Handy–Bessis bounds for a superconducting island with Josephson energy −5 cos φ + 6 sin 3φ

A superconducting island has H = 4n² + V in units of its charging energy e²/2C, with V = −5 cos φ + 6 sin 3φ. The phase φ has period 2π, and n = −i d/dφ counts Cooper pairs, with no cut-off. V has a local minimum of −10.4 at φ ≈ −0.481; a local minimum of −6.23 at φ ≈ 1.48; a local minimum of −1.73 at φ ≈ −2.57; a local maximum of 1.73 at φ ≈ 0.574; a local maximum of 6.23 at φ ≈ −1.66; a local maximum of 10.4 at φ ≈ 2.66. Bound the lowest level, E₀.

Bounds, including derived ones, are rounded outwards (lower ones down, upper ones up). Widths come from the printed numbers.

The lowest state has no node, so cₜ = ∫ψ cos tφ dφ and sₜ = ∫ψ sin tφ dφ are the moments of a positive measure. For a test function h, (H − E)h = R with
  R = −4h″ + (−5 cos φ + 6 sin 3φ − E)h.
At E = E₀, ∫Rψ dφ = 0. Taking h = cos tφ and sin tφ gives
  −2.5cₜ₊₁ + [4t² − E]cₜ − 2.5cₜ₋₁ + 3sₜ₊₃ − 3sₜ₋₃ = 0
  −3cₜ₊₃ + 3cₜ₋₃ − 2.5sₜ₊₁ + [4t² − E]sₜ − 2.5sₜ₋₁ = 0
With c₀ = 1, in terms of E, c₁, s₁, c₂, s₂ and c₃,
  s₃ = (E + 5c₁)/6
  c₄ = (8s₁ − 2Es₁ + 6c₂ − 5s₂)/6
  s₄ = (5 − 8c₁ + 2Ec₁ + 5c₂ − 6s₂)/6
  c₅ = (−5E + 11c₁ − 30s₁ + 192s₂ − 12Es₂)/36
  s₅ = (5c₁ − 6s₁ − 32c₂ + 2Ec₂ + 5c₃)/6

Their Toeplitz matrix must be positive. Where that fails, some h has R > 0, which the integral above forbids at E₀. At E = −5,
  h = 2200 + 1000 cos φ − 200 sin 2φ + cos 3φ − 400 sin 3φ
  h″ = −1000 cos φ + 800 sin 2φ − 9 cos 3φ + 3600 sin 3φ
  R = 7300 − 2600 cos φ + 500 sin φ − 2502.5 cos 2φ − 200 sin 2φ + 41 cos 3φ − 2700 sin 3φ − 2.5 cos 4φ + 4000 sin 4φ + 600 cos 5φ + 1200 cos 6φ + 3 sin 6φ
R is positive, with minimum 510 at φ ≈ −0.398. As h > 0 too, the local energy E + R/h exceeds E, and E₀ > −5 (Barta).
The table has the best bounds found as more moments are used, each with an exactly checked h. Diagonalization guides the search for E. The interval's width is relative to the first excitation energy, E₁ − E₀ ≈ 5.21.

moments up to | matrix size | E₀ | width | seconds
harmonic 4 | 5 | [−8.6, 3.9] | 2.4 | 0.03
harmonic 6 | 7 | [−4.4, 0.6] | 0.96 | 0.04
harmonic 8 | 9 | [−3.12, −2.37] | 0.14 | 0.05
harmonic 10 | 11 | [−2.771, −2.732] | 0.0075 | 0.08
harmonic 12 | 13 | [−2.7531, −2.7502] | 5.6×10⁻⁴ | 0.1
harmonic 14 | 15 | [−2.75174, −2.75160] | 2.7×10⁻⁵ | 0.2
harmonic 16 | 17 | [−2.7516675, −2.7516648] | 5.2×10⁻⁷ | 0.2
harmonic 20 | 21 | [−2.75166615, −2.75166614] | 1.9×10⁻⁹ | 0.4

E₀ is concave in the coefficient of sin 3φ in V, with slope ⟨sin 3φ⟩. The same method gives E₀ ≥ −2.7130374 at 5.8 and E₀ ≥ −2.7915168 at 6.2. The chords to E₀ ≤ −2.75166614 at 6 put ⟨sin 3φ⟩ in [−0.1993, −0.1931], and diagonalization gives −0.1962.

Perturbation theory about the free island multiplies its lowest state by 1 + h₁ + h₂ + …, with
  h₁ = (15 cos φ − 2 sin 3φ)/12
  h₂ = (225 cos 2φ − 300 sin 2φ − 75 sin 4φ − 4 cos 6φ)/1152
Its energy term vanishes at orders 3 and 5. Its partial sums, of the terms as rounded, compare with the best bounds on E₀ as follows.

order | energy term | sum | (sum − nearer bound)/(E₁ − E₀)
0 and 1 | 0 | 0 | 0.53
2 | −3.625 | −3.625 | −0.17
4 | 34987/18432 ≈ 1.898 | −1.727 | 0.20
6 | ≈ −2.686 | −4.413 | −0.32

Let E* be the lowest level for V = −2.5 cos φ + 6 sin 3φ. With test functions h,
  R = −4h″ + (−2.5 cos φ + 6 sin 3φ − E)h
  −1.25cₜ₊₁ + [4t² − E]cₜ − 1.25cₜ₋₁ + 3sₜ₊₃ − 3sₜ₋₃ = 0
  −3cₜ₊₃ + 3cₜ₋₃ − 1.25sₜ₊₁ + [4t² − E]sₜ − 1.25sₜ₋₁ = 0
  s₃ = (2E + 5c₁)/12
  c₄ = (16s₁ − 4Es₁ + 12c₂ − 5s₂)/12
  s₄ = (5 − 16c₁ + 4Ec₁ + 5c₂ − 12s₂)/12
At E = −3,
  h = 5600 + 1000 cos φ + cos 3φ − 1000 sin 3φ
  h″ = −1000 cos φ − 9 cos 3φ + 9000 sin 3φ
  R = 12550 − 7000 cos φ − 1251.25 cos 2φ + 4250 sin 2φ + 39 cos 3φ − 5400 sin 3φ − 1.25 cos 4φ + 4250 sin 4φ + 3000 cos 6φ + 3 sin 6φ
R is positive, with minimum 560 at φ ≈ −0.455. Also h > 0, so E* > −3.
Moments up to harmonic 20 put E* in [−1.21954716, −1.21954715], and E* − E₀ in [1.53211898, 1.53211900].